Ground-space overlaps and the gap of a spin-2 chain with a deformed double valence bond

On an infinite chain with the spin-2 states |2⟩, |1⟩, |0⟩, |−1⟩, |−2⟩, Ω has amplitudes ⋯A(s₁)A(s₂)⋯, where
A(2) = [[0,0,2], [0,0,0], [0,0,0]]
A(1) = [[0,2,0], [0,0,−2], [0,0,0]]
A(0) = [[1,0,0], [0,−3,0], [0,0,1]]
A(−1) = [[0,0,0], [−1,0,0], [0,1,0]]
A(−2) = [[0,0,0], [0,0,0], [1,0,0]]
In H = Σhᵢ, each h projects 2 adjacent sites on the kernel of their density matrix in Ω. Bound the bulk gap Δ.

All bounds are rounded outwards (lower ones down, upper ones up). Percentages come from the printed bounds.

The entries of A(s₁)A(s₂) give the 2-site states that occur in Ω:
(1,1): 2|2,−2⟩ − 2|1,−1⟩ + |0,0⟩
(1,2): 2|2,−1⟩ − 6|1,0⟩ + 2|0,1⟩
(1,3): 2|2,0⟩ − 4|1,1⟩ + 2|0,2⟩
(2,1): −2|1,−2⟩ + 3|0,−1⟩ − |−1,0⟩
(2,2): −2|1,−1⟩ + 9|0,0⟩ − 2|−1,1⟩
(2,3): −2|1,0⟩ + 6|0,1⟩ − 2|−1,2⟩
(3,1): |0,−2⟩ − |−1,−1⟩ + |−2,0⟩
(3,2): |0,−1⟩ − 3|−1,0⟩ + 2|−2,1⟩
(3,3): |0,0⟩ − 2|−1,1⟩ + 2|−2,2⟩
They span 9 of 25 dimensions. Products of length 2 span all 3×3 matrices and 3 sites have exactly 9 zero-energy states. So on any longer stretch those differ only by their end indices, and Ω is the infinite chain's only one.

Lower bounds. Let εₘ be the least nonzero level of m consecutive terms with open ends. Terms more than 1 apart commute, so their products are ≥ 0, and ‖h‖ ≤ 1. Squaring the block and adding its translates, as Knabe did, then gives Δ ≥ (mεₘ − 1)/(m − 1), which no length below makes positive. A semidefinite program also looks for a γ for which H² − γH splits into positive m-term pieces and positive distant products, so Δ ≥ γ.
m | largest matrix | εₘ ≥ | unknowns in the program | γ | seconds
2 | 19 | 0.0540 | 21 | fails (≈ −0.69) | 0.06
3 | 85 | 0.0458 | 768 | fails (≈ −0.0036) | 0.9
4 | 381 | 0.0398 | – | not run | 0.5

The transfer map E(X) = ΣA(s)XA(s)ᵀ is [[1,4,4], [1,9,4], [1,1,1]] on X₁₁,X₂₂,X₃₃, [[−3,−4], [−1,−3]] on X₁₂,X₂₃ (likewise transposed) and 1 on X₁₃ (likewise transposed). From (x + 5)²(x + 1)²(x − 1)²(x³ − 11x² + 7x + 15) = 0 its top eigenvalue is λ = 10.17, with left eigenvector L = diag(1, 6.078, 3.089) and right R = diag(1, 1.968, 0.3238). The next in modulus is −5, so the correlation length is 1.41.

Inner products of n-site ground states are entries of Eⁿ, here block by block:
E²: [[9,44,24], [14,89,44], [3,14,9]]; [[13,24], [6,13]]; 1
E³: [[77,456,236], [147,901,456], [26,147,77]]; [[−63,−124], [−31,−63]]; 1
They fix δ = ‖G_XY G_YZ − G_XYZ‖, where G projects on the zero-energy states of adjacent stretches X, Y, Z. Following Fannes, Nachtergaele and Werner, cover the chain by blocks XY of m terms, s = |X| = |Z| sites apart. Each is at least εₘ(1 − G), and those projectors add up to an operator with gap at least 1 − 2δ. Averaging over the s placements gives Δ ≥ (s/m)εₘ(1 − 2δ):
2+1+2 sites: δ ≤ 0.883, no bound
2+2+2 sites: δ ≤ 0.483, Δ ≥ (2/3)·0.0458·0.034 ≥ 0.00103
3+2+3 sites: δ ≤ 0.491, Δ ≥ (3/4)·0.0398·0.018 ≥ 0.000537
Nachtergaele's martingale method instead sorts an excitation by the leftmost site Z at which it leaves the ground space. If YZ has n sites and m terms, X is infinite and δ√n < 1, then Δ ≥ εₘ(1 − δ√n)²/m:
∞+2+1 sites: δ ≤ 0.48, δ√3 ≤ 0.832, Δ ≥ 0.0540·0.168²/2 ≥ 0.000762
∞+3+1 sites: δ ≤ 0.243, δ√4 ≤ 0.486, Δ ≥ 0.0458·0.514²/3 ≥ 0.00403
∞+4+1 sites: δ ≤ 0.12, δ√5 ≤ 0.269, Δ ≥ 0.0398·0.731²/4 ≥ 0.00531

One site has density matrix [[0.0091,0,0,0,0], [0,0.1109,0,0,0], [0,0,0.7725,0,0], [0,0,0,0.0857,0], [0,0,0,0,0.0218]]. A single mode Σₓe^(ikx)(Oₓ − ⟨O⟩)Ω is orthogonal to Ω, so Δ is at most its energy f/S, where f and S are the Fourier sums over all x of ⟨O₀†HOₓ⟩ and of the connected Cₓ = ⟨O₀†Oₓ⟩. Cₓ and S come from unrounded values. The 9 best distinct bounds from Sᶻ and the |s⟩⟨t|, with k the best multiple of π/2 or π/3 for each O:
O | ⟨O⟩ | C₀, C₁, C₂ | f | k | S | Δ ≤
Sᶻ | 0 | 0.320, −0.178, 0.0183 | 0.147 − 0.147 cos k | π | 0.714 | 0.412
|1⟩⟨1| | 0.111 | 0.0986, −0.00871, 0.00821 | 0.07747 + 0.0006558 cos k | π | 0.1317 | 0.584
|1⟩⟨0| | 0 | 0.773, −0.0327, 0.0394 | 0.260877 + 0.0703241 cos k | π | 1.00292 | 0.190
|1⟩⟨−1| | 0 | 0.0857, 0.0332, 0.00326 | 0.04809 + 0.01872 cos k | 0 | 0.1592 | 0.420
|0⟩⟨1| | 0 | 0.111, −0.0327, 0.0394 | 0.0549 + 0.00666 cos k | π | 0.341 | 0.142
|0⟩⟨0| | 0.773 | 0.176, 0.0760, 0.0151 | 0.126 + 0.0641 cos k | 0 | 0.364 | 0.523
|0⟩⟨−1| | 0 | 0.0857, −0.0253, 0.0370 | 0.02477 + 0.002393 cos k | π | 0.2925 | 0.0766
|0⟩⟨−2| | 0 | 0.0218, 0.00214, 0.000211 | 0.00923 + 0.000248 cos k | 0 | 0.0265 | 0.358
|−1⟩⟨0| | 0 | 0.773, −0.0253, 0.0370 | 0.592 + 0.165 cos k | π | 0.979 | 0.437
Optimizing a plane wave of one tensor that replaces the A's on 1, 2, 3 sites (36, 180, 900 parameters, 7 s) gives Δ ≤ 0.0291, 0.0252, 0.0246 at k = π.

So 0.00531 ≤ Δ ≤ 0.0246, a width of 78% of the upper bound. Overlapping blocks reach 4.2% of the upper bound, and the martingale method 22%.